Stretching zero-point energy of (Z)-1,2-dichloroethylene

Consider the 5 bonds of (Z)-1,2-dichloroethylene (SMILES Cl/C=C\Cl), leaving out all other motion: 1 and 2 are C–Cl (1.728 Å, a = 1.73 Å⁻¹); 3 is C–C (1.336 Å, a = 1.87 Å⁻¹); 4 and 5 are C–H (1.092 Å, a = 1.92 Å⁻¹). With Δrᵢ a bond's extension and aᵢ its Morse parameter, let xᵢ = aᵢΔrᵢ ∈ ℝ, pᵢ = −i∂/∂xᵢ and yᵢ = 1 − exp(−xᵢ). Wilson's kinetic matrix and B3LYP/def2-SVP force constants, rounded and without couplings under 0.4%, give symmetric matrices g and f. In cm⁻¹, H = p·gp + y·fy, with

p·gp = 5.65(p₁² + p₂²) + 9.82p₃² + 66.8(p₄² + p₅²) − 5.2(p₁p₃ + p₂p₃) − 3.9(p₁p₄ + p₂p₅) − 5.1(p₃p₄ + p₃p₅),
y·fy = 33600(y₁² + y₂²) + 70100y₃² + 38700(y₄² + y₅²) + 820y₁y₂ + 6500(y₁y₃ + y₂y₃) + 1200(y₁y₄ + y₂y₅) − 360(y₁y₅ + y₂y₄) + 540(y₃y₄ + y₃y₅).

Bound its lowest eigenvalue E. All claims are about this model, not about experiment.

Bounds, including any figure marked "at least", are rounded outwards (lower ones down, upper ones up); within lower bounds, ε and d·η/2 are rounded up, and the bonds' energies down. The percentages below come from the printed numbers.

Uncoupled, each bond would be a Morse oscillator with energy √(gᵢᵢfᵢᵢ) − gᵢᵢ/4, in all 2·434.294 + 827.233 + 2·1591.143 = 4878.107. Since |2gᵢⱼpᵢpⱼ| ≤ ε(gᵢᵢpᵢ² + gⱼⱼpⱼ²) for ε = |gᵢⱼ|/√(gᵢᵢgⱼⱼ), and likewise for f, paying for the cross terms leaves the shares (0.549, 0.549, 0.1, 0.799, 0.799) of the gᵢᵢ and (0.898, 0.898, 0.854, 0.972, 0.972) of the fᵢᵢ. So E ≥ 2·305.15 + 242.21 + 2·1403.59 = 3659.69, and with one quantum in bond 3 the next level is at least 4142.65.

Completing a square with any vector field F(x) gives p·gp ≥ div F − F·g⁻¹F. Take F = N(y − η) for a matrix N with diagonal d, so that div F = Σdᵢ(1 − yᵢ), and put η = f⁻¹d/2. What remains is a quadratic form, and

E ≥ tr N − d·η/2 whenever f − Nᵀg⁻¹N ⪰ 0.

For N = diag(274.2, 274.2, 482.6, 1477.7, 1477.7) that matrix has the pivots 17700, 17500, 33000, 2800, 8.92, and E ≥ 3986.4 − 29.81. The choice N = √(gf) makes the matrix vanish. Its trace is half the sum of the harmonic frequencies 732.2, 861.7, 1664.5, 3215.0, 3225.4, which before their rounding is at least 4849.38. It has d = (415.24, 415.24, 806.67, 1606.12, 1606.12) and η = (0.00536, 0.00536, 0.00510, 0.0207, 0.0207), whose unrounded values give d·η/2 ≤ 37.47.

From above, take the product of exp(−bᵢ(1 − mᵢ)xᵢ + bᵢyᵢ), with b = (77.12, 77.12, 84.49, 24.07, 24.07) and means ⟨y⟩ = m = (0.00565, 0.00565, 0.00523, 0.0207, 0.0207). Its energy is 2420.54 (kinetic) + 2420.42 (variances) + 37.95 (m·fm). Ritz's method multiplies it by polynomials in y. Each distance below is to the best opposite bound, 4811.91 or 4812.10, relative to the anharmonic correction 37.47.

method | bound | distance | time
N diagonal | ≥ 3956.59 | 2280% | 30 ms
N on bonds that meet (17 entries) | ≥ 4783.7 | 76% | 30 ms
N full (25 entries) | ≥ 4811.91 | 0.51% | 10 ms
degree 0 (1 function) | ≤ 4879.0 | 179% | 40 ms
degree 2 (21 functions) | ≤ 4816.3 | 12% | 40 ms
degree 4 (126 functions) | ≤ 4812.38 | 1.3% | 50 ms
degree 6 (462 functions) | ≤ 4812.12 | 0.56% | 60 ms
degree 8 (1287 functions) | ≤ 4812.10 | 0.51% | 80 ms

Temple's inequality cannot start, since 4142.65 is 669 below the trial energy. So 4811.91 ≤ E ≤ 4812.10 for (Z)-1,2-dichloroethylene, and the uncoupled value is too high by at least 66.

Forcing some entries of N to zero, and maximizing its trace again, shows what the 5 kinds of pair with the largest |NᵢⱼNⱼᵢ| are worth; the loss is the fall in the lower bound. Couplings are relative to the geometric mean of the diagonal, and the correlation of the y's is the Ritz state's.

pairs | bonds | in g | in f | correlation | loss
(1,3) (2,3) | C–Cl, C–C | −0.349 | 0.067 | −0.208 | 270
(3,4) (3,5) | C–C, C–H | −0.100 | 0.005 | −0.051 | 140
(1,4) (2,5) | C–Cl, C–H | −0.100 | 0.017 | −0.052 | 130
(1,2) | C–Cl, C–Cl | 0 | 0.012 | −0.030 | 21
(1,5) (2,4) | C–Cl, C–H | 0 | −0.005 | −0.001 | 7.7

For other masses, recalculate the full N, and the Ritz value at degree 8 with b and m adapted to the new g. A deuteron on bond 4 makes g₄₄ = 35.99 and 4387.15 ≤ E ≤ 4387.34.

Gaps and ratios use the printed bounds unless stated. Intermediate decimals and uncertified values are each rounded from full precision. The final lower bound is that of the full N, kept to eight decimals.